Inner projections for two particles on a sphere, with van der Waals repulsion

Two spin-½ fermions on the surface of a sphere in ℝ³ have H = −½(∇₁² + ∇₂²) + V, with V = 1/r⁶ along the chord r, for unit radius. E is the lowest level of symmetry ¹P°, whose states are functions of r times z₁ + z₂.

Bounds are rounded outwards (lower ones down, upper ones up). Gaps come from the printed numbers.

Write the state as f(r) times the free state with orbital momenta 0 and 1. On f, H = 1 + K + V, and means ⟨…⟩ have the weight r(4 − r²) on [0, 2]. Here Krᵏ = ¼k(k + 4) rᵏ − k² rᵏ⁻², so Kr = −1/r + (5/4)r, Kr² = −4 + 3r² and Kr³ = −9r + (21/4)r³. Its levels are 0, 3, 8, … ⟨Krᵏ⟩ = 0 and ⟨r⟩ = 16/15 give ⟨r⁻¹⟩ = 4/3, ⟨r²⟩ = 4/3, ⟨r³⟩ = 64/35, ⟨r⁴⟩ = 8/3, ⟨r⁵⟩ = 256/63, ⟨r⁶⟩ = 32/5, ⟨r⁷⟩ = 1024/99, ⟨r⁸⟩ = 256/15, ⟨r⁹⟩ = 4096/143, ⟨r¹⁰⟩ = 1024/21, ⟨r¹¹⟩ = 16384/195 and ⟨r¹²⟩ = 1024/7.

Schwarz's inequality gives V ≥ |g⟩⟨g|/⟨g²/V⟩ for any g. Choosing g = (K − ε)f makes this weaker repulsion solvable: it lifts as many of K's levels above ε as the quadratic form G = ⟨fg⟩ + ⟨g²/V⟩ has negative directions. Try f = 1, with Kf = 0 and 1/V = r⁶:
⟨r⁶f²⟩ = ⟨r⁶⟩ = 32/5.
So G = (32/5)ε² − ε, negative from 0 to 0.156. Hence E − 1 ≥ 0.156.

At ε = 1.246, one level must be lifted:
f = 1 − 2.5r − 4.6r² + 1.1r³
g = 2.5/r + 17.154 − 9.91r − 8.0684r² + 4.4044r³
⟨fg⟩ ≈ ⟨2.5/r + 10.904 − 64.295r − 59.4518r² + 89.0308r³ + 15.20264r⁴ − 29.13548r⁵ + 4.84484r⁶⟩ ≈ −17.658
⟨g²/V⟩ ≈ ⟨6.25r⁴ + 85.77r⁵ + 244.70972r⁶ − 380.33428r⁷ − 156.58057r⁸ + 311.02184r⁹ − 22.196129r¹⁰ − 71.072922r¹¹ + 19.398739r¹²⟩ ≈ 17.623.
G ≈ −0.035 < 0, so E − 1 ≥ 1.246. Bazley's projection on 1, 2, 4, 8 and 16 of K's eigenfunctions gives 0.156, 0.646, 1.291, 1.319 and 1.33684.

Building f from the first n of 1, r, r², …, with Rayleigh–Ritz in r³, r⁴, r⁵, …, encloses E − 1. Gaps are relative to V's shift of this level, about 1.34.
n | lower | upper | gap | time
2 | 1.15 | 1.43 | 21% | 10 ms
3 | 1.15 | 1.43 | 21% | 10 ms
4 | 1.24 | 1.37 | 9.7% | 10 ms
6 | 1.321 | 1.349 | 2.1% | 20 ms
8 | 1.3336 | 1.3390 | 0.40% | 30 ms
12 | 1.33705 | 1.33748 | 0.032% | 60 ms
16 | 1.337285 | 1.337331 | 0.0034% | 0.10 s
24 | 1.33731098 | 1.33731167 | 5.1×10⁻⁵% | 0.29 s
So 2.33731098 ≤ E ≤ 2.33731167.